Order of two Bloch levels at k = (1/2, 1/2, 0) in a base-centred monoclinic lattice with space group C2/c

A particle in the infinite continuum has H = −∇² + V, with

V = C₁ − 1.5 C₂
C₁ = cos x cos y
C₂ = sin(x + z) sin y

The coordinates are the phases bᵢ·r of the conventional cell's reciprocal basis, so ∇² = ∂x² + 0.5∂x∂z + 1.25∂y² + 1.5∂z², with energies in units of ħ²b₁²/2m. Reciprocal vectors G = (h, j, l) have integer entries with h + j even, and |G|² = h² + 0.5hl + 1.25j² + 1.5l².

At Bloch vector k = (1/2, 1/2, 0), sector A is even under (x, y, z) → (−x, −y, −z). Sector B is odd under (−x, −y, −z). Bound their lowest levels, E_A and E_B, and Δ = E_B − E_A.

Bounds are rounded outwards (lower ones down, upper ones up), and each term in a sum's upper bound is rounded up. Percentages, and bounds on Δ for this V, come from the printed numbers.

Term by term V ≥ −(1×1 + 1.5×1) = −2.5, and subdividing the cell proves V ≥ v = −1.81.

Sector A has symmetrized waves of kinetic energy 0.5625, 1.8125, 2.3125, …, of which eight are needed.

function | kinetic energy t | mean square
f₁ = cos(x/2 + y/2) | 0.5625 | 1/2
f₂ = cos(x/2 + y/2 + z) | 2.3125 | 1/2
f₃ = cos(3x/2 − y/2) | 2.5625 | 1/2
f₄ = cos(x/2 − 3y/2) | 3.0625 | 1/2
f₅ = cos(3x/2 − y/2 + z) | 4.8125 | 1/2
f₆ = cos(x/2 − 3y/2 + z) | 4.8125 | 1/2
f₇ = cos(3x/2 + 3y/2) | 5.0625 | 1/2
f₈ = cos(3x/2 + 3y/2 + z) | 7.3125 | 1/2

C₁f₁ = (1/4) f₁ + (1/4) f₃ + (1/4) f₄ + (1/4) f₇
C₂f₁ = −(1/4) f₂ + (1/4) f₅ + (1/4) f₆ − (1/4) f₈
Vf₁ = 0.25 f₁ + 0.375 f₂ + 0.25 f₃ + 0.25 f₄ − 0.375 f₅ − 0.375 f₆ + 0.25 f₇ + 0.375 f₈

So f₁ has energy θ = 0.5625 + 0.25 = 0.8125, and squared couplings (after normalization) w₂ = 0.375² = 0.140625, w₃ = 0.25² = 0.0625, w₄ = 0.25² = 0.0625, w₅ = 0.375² = 0.140625, w₆ = 0.375² = 0.140625, w₇ = 0.25² = 0.0625 and w₈ = 0.375² = 0.140625. W = V − v is nonnegative with mean 2.06 in f₁, so Cauchy–Schwarz gives W ≥ |Wf₁⟩⟨Wf₁|/⟨f₁, Wf₁⟩ (Aronszajn). This rank-one term lifts the lowest level of −∇² + v from −1.2475 to at least E, for any E between that and the next level, 0.0025, at which Σ w/(t + v − E) ≤ 2.06²/(E + 1.2475) − 2.06. At E = 0 the left side is 0.140625/0.5025 + 0.0625/0.7525 + 0.0625/1.2525 + 0.28125/3.0025 + 0.0625/3.2525 + 0.140625/5.5025 ≤ 0.280 + 0.084 + 0.050 + 0.094 + 0.020 + 0.026 = 0.554 and the right is at least 1.341, so E_A ≥ 0. V averages 0 in f₂, so f₁ + u f₂ has energy (0.8125 + 0.75 u + 2.3125 u²)/(1 + u²), and u = −0.24 gives E_A ≤ 0.73.

Sector B starts at t = 0.5625, 1.8125, 2.3125, …, of which eight are needed.

function | t | mean square
g₁ = sin(x/2 + y/2) | 0.5625 | 1/2
g₂ = sin(x/2 + y/2 + z) | 2.3125 | 1/2
g₃ = sin(3x/2 − y/2) | 2.5625 | 1/2
g₄ = sin(x/2 − 3y/2) | 3.0625 | 1/2
g₅ = sin(3x/2 − y/2 + z) | 4.8125 | 1/2
g₆ = sin(x/2 − 3y/2 + z) | 4.8125 | 1/2
g₇ = sin(3x/2 + 3y/2) | 5.0625 | 1/2
g₈ = sin(3x/2 + 3y/2 + z) | 7.3125 | 1/2

C₁g₁ = −(1/4) g₁ + (1/4) g₃ − (1/4) g₄ + (1/4) g₇
C₂g₁ = (1/4) g₂ + (1/4) g₅ − (1/4) g₆ − (1/4) g₈
Vg₁ = −0.25 g₁ − 0.375 g₂ + 0.25 g₃ − 0.25 g₄ − 0.375 g₅ + 0.375 g₆ + 0.25 g₇ + 0.375 g₈

Here θ = 0.5625 − 0.25 = 0.3125, and w₂ = 0.375² = 0.140625, w₃ = 0.25² = 0.0625, w₄ = 0.25² = 0.0625, w₅ = 0.375² = 0.140625, w₆ = 0.375² = 0.140625, w₇ = 0.25² = 0.0625 and w₈ = 0.375² = 0.140625. Now W has mean 1.56, and E = −0.08 lies between −1.2475 and 0.0025. The sum is 0.140625/0.5825 + 0.0625/0.8325 + 0.0625/1.3325 + 0.28125/3.0825 + 0.0625/3.3325 + 0.140625/5.5825 ≤ 0.242 + 0.076 + 0.047 + 0.092 + 0.019 + 0.026 = 0.502, against 1.56²/1.1675 − 1.56 ≥ 0.524, so E_B ≥ −0.08. V averages 0 in g₂, so g₁ + u g₂ has energy (0.3125 − 0.75 u + 2.3125 u²)/(1 + u²), and u = 0.18 gives E_B ≤ 0.25.

So far −0.81 ≤ Δ ≤ 0.25, which leaves the order open. Now let P project on a sector's n functions of least kinetic energy, listed above or not. Ritz's upper bound ignores the rest. Schur's lower bound keeps the couplings to them, but lowers V to −1.81 among them. Aronszajn's lowers W = V + 1.81 ≥ 0 to WP(PWP)⁻¹PW, and also bounds the second level, which Temple's inequality needs.

sector | n | Ritz (upper) | Schur | Aronszajn | Temple | (upper − best lower)/splitting | time
A | 1 | 0.82 | 0.00 | 0.00 | no bound | 190% | 4 ms
A | 3 | 0.73 | 0.30 | 0.37 | −11.76 | 84% | 4 ms
A | 7 | 0.66 | 0.47 | 0.49 | −0.07 | 39% | 4 ms
A | 16 | 0.562 | 0.539 | 0.539 | 0.411 | 5.3% | 5 ms
A | 36 | 0.54485 | 0.54430 | 0.54432 | 0.53635 | 0.12% | 8 ms
A | 82 | 0.544386 | 0.544368 | 0.544368 | 0.543984 | 0.0042% | 16 ms
A | 182 | 0.54436981 | 0.54436975 | 0.54436975 | 0.54436788 | 1.4×10⁻⁵% | 51 ms
B | 1 | 0.32 | −0.15 | −0.07 | no bound | 90% | 3 ms
B | 3 | 0.25 | −0.01 | 0.03 | −0.85 | 51% | 3 ms
B | 7 | 0.21 | 0.07 | 0.08 | −0.20 | 30% | 5 ms
B | 16 | 0.139 | 0.105 | 0.107 | −0.006 | 7.4% | 5 ms
B | 36 | 0.11372 | 0.11332 | 0.11333 | 0.10943 | 0.090% | 8 ms
B | 82 | 0.113390 | 0.113362 | 0.113362 | 0.112954 | 0.0065% | 13 ms
B | 182 | 0.11336443 | 0.11336440 | 0.11336440 | 0.11336378 | 7.0×10⁻⁶% | 70 ms

Hence −0.43100541 ≤ Δ ≤ −0.43100532, and B is lower. Among all the levels at this k (uncertified), E_A is band 2 and E_B is band 1.

First-order perturbation theory gives Δ = −0.5. Second order gives 0.8125 − 0.140625/1.75 − 0.0625/2 − 0.0625/2.5 − 0.28125/4.25 − 0.0625/4.5 − 0.140625/6.75 ≈ 0.575 for A, which is provably too high, by about 7.1% of |Δ|. For B it gives 0.3125 − 0.140625/1.75 − 0.0625/2 − 0.0625/2.5 − 0.28125/4.25 − 0.0625/4.5 − 0.140625/6.75 ≈ 0.075, which is provably too low, by about 8.9% of |Δ|.

By Hellmann–Feynman, ⟨C⟩ is a level's slope in that term's amplitude. The means in the converged states are uncertified, and the last column is proved.

term | mean in f₁ | in state A | in g₁ | in state B | Δ without the term
C₁ | 1/4 | 0.08 | −1/4 | −0.35 | [−0.000001, 0.000001]
C₂ | 0 | 0.25 | 0 | 0.17 | [−0.499, −0.498]